Free energy of the Ising antiferromagnet in a field on the bow-tie lattice

The infinite bow-tie lattice has sites A and B in each cell (x,y). The bonds are A–A(1,0), A–B, A–B(−1,0), A–B(0,−1), A–B(−1,−1) and their translates, where a bare letter means cell 0. Each site has a spin + or −, and δᵢⱼ is 1 for equal spins and 0 otherwise, while uᵢ is 1 for + and 0 for −. The Boltzmann weight has a factor (1/2)^δᵢⱼ for each bond and 5^uᵢ for each site. Up to a shift of the energy's zero, that is H = −ΣJσᵢσⱼ − hΣσᵢ with βJ = −0.347 and βh = 0.805. Z sums these weights on a box of N sites with free boundaries. Bound p = lim (ln Z)/N, which is −βf per site.

Bounds are rounded outwards (lower ones down, upper ones up). Gaps and percentages come from the printed numbers.

Give the states +, − independent probabilities (3/7, 4/7) on A; (8/9, 1/9) on B. By Gibbs–Bogoliubov, p is at least any state's entropy plus its mean log weight, here 0.5159 + 1.1440 ln(1/2) + (83/126) ln 5, so p ≥ 0.7831.

Order the sites by y, then x, then letter, and write the weight as a product of one factor W per site, which depends on that site and on a few earlier ones, its shield. Summing over the last site turns its W into a number R(shield), and so on backwards, so each site multiplies Z by between min R and max R. Moving a positive factor from some sites in one W to their translates in another leaves p unchanged, and can make R more even. Each site is numbered 0, and its shield 1, 2, … is the first k of its list, but always includes those before the semicolon, with which it interacts.
A: B(−1,0), A(−1,0), B(0,−1), B(−1,−1); B(1,−1), B(2,−1), B(3,−1), B(−2,0), B(4,−1), B(−3,0), B(5,−1)
B: A; B(−1,0), B(1,−1), B(0,−1), B(2,−1), B(−2,0), B(3,−1), B(−3,0), B(4,−1), B(−4,0), B(5,−1)

With nothing moved, only the sites that interact with site 0 matter.
A: W = (1/2)^(δ₀₁ + δ₀₂ + δ₀₃ + δ₀₄) · 5^u₀, so R(++++) = 5/16 + 1 = 21/16, R(+++−) = R(++−+) = R(+−++) = R(−+++) = 5/8 + 1/2 = 9/8, R(+−−−) = R(−+−−) = R(−−+−) = R(−−−+) = 5/2 + 1/8 = 21/8, R(−−−−) = 5 + 1/16 = 81/16, and otherwise R = 3/2.
B: W = (1/2)^δ₀₁ · 5^u₀, so R(+) = 5/2 + 1 = 7/2, R(−) = 5 + 1/2 = 11/2.
Hence 9/8 × 7/2 ≤ e^(2p) ≤ 81/16 × 11/2, and 0.685 ≤ p ≤ 1.664.

At k = 1, move factors from 2,4 of A to 0,3 of A; 1,2 of A to 0,1 of B; 2 of A to 0 of A; 1 of A to 0 of B; 4 of A to 0 of B and 1 of B to 0 of A.
A: W = (1/2)^(δ₀₁ + δ₀₂ + δ₀₃ + δ₀₄) · 5^u₀ · (5/4)^(−2u₀ + u₂ + δ₀₃ − δ₂₄) · (5/6)^δ₁₂ · (7/5)^(u₁ + u₄), so R(++++) = 2.042, R(+++−) = R(−−++) = 1.458, R(++−+) = 1.674, R(++−−) = 1.622, R(+−++) = 1.960, R(+−+−) = R(−+++) = 1.120 + 0.280 = 1.400, R(+−−+) = 2.181, R(+−−−) = 1.967, R(−++−) = 1.563, R(−+−+) = 1.558, R(−+−−) = 2.000 + 0.195 = 2.195, R(−−+−) = 1.417, R(−−−+) = 2.049, R(−−−−) = 2.185.
B: W = (1/2)^δ₀₁ · 5^u₀ · (6/5)^δ₀₁ · (5/7)^(2u₀) · (5/4)^u₁, so R(+) = 375/196 + 5/4 = 155/49, R(−) = 125/49 + 3/5 = 772/245.
Hence, rounding outwards, 1.400 × 772/245 ≤ e^(2p) ≤ 2.196 × 155/49, and 0.742 ≤ p ≤ 0.970.

Next, arbitrary moved factors are optimized for each side separately, the lower one by a local search. The upper bound is then the Markov entropy decomposition, which replaces the entropy per site by that of a site given its shield. Gaps are relative to Δ = p − 0.6314, the gain over uniformly random states, which is 0.231 at the midpoint of the best bounds.
k | shield states | p ≥ | p ≤ | gap/Δ | time
1 | 18 | 0.827 | 0.926 | 43% | 0.1 s
2 | 20 | 0.831 | 0.912 | 35% | 0.1 s
3 | 24 | 0.837 | 0.904 | 29% | 0.1 s
4 | 32 | 0.847 | 0.875 | 12% | 0.1 s
5 | 64 | 0.856 | 0.867 | 4.8% | 0.2 s
7 | 256 | 0.8608 | 0.8636 | 1.2% | 0.3 s
9 | 1,024 | 0.86166 | 0.86236 | 0.30% | 2 s
11 | 4,096 | 0.86199 | 0.86217 | 0.078% | 48 s

Adding B(1,−1) for A and B(2,−1) for B at k = 5 divides the gap by 2.5, while adding B(−1,0) for B at k = 2 removes 18% of it. The Bethe approximation, 0.8845, lies 9.7% of Δ above the best upper bound. At k = 7, the upper bound is 1.664 with nothing moved, 1.0791 with one-site factors, 0.8672 with pairs, 0.8641 with triples, 0.8637 with four-site factors and 0.8636 with all.

The local distribution that attains the k = 11 upper bound has, uncertified, ⟨δᵢⱼ⟩ = 0.414 and ⟨uᵢ⟩ = 0.637, against 0.458 and 0.659 in the product state. With the weight 5^(uᵢ) changed to w^(uᵢ), the bounds on p are these.
w | product state ≥ | k = 7 ≥ | k = 7 ≤
2 | 0.216 | 0.3106 | 0.3142
3 | 0.459 | 0.5454 | 0.5487
4 | 0.639 | 0.7204 | 0.7235
5 | 0.783 | 0.8608 | 0.8636
6 | 0.903 | 0.9784 | 0.9811
8 | 1.098 | 1.1692 | 1.1717
15 | 1.547 | 1.6077 | 1.6096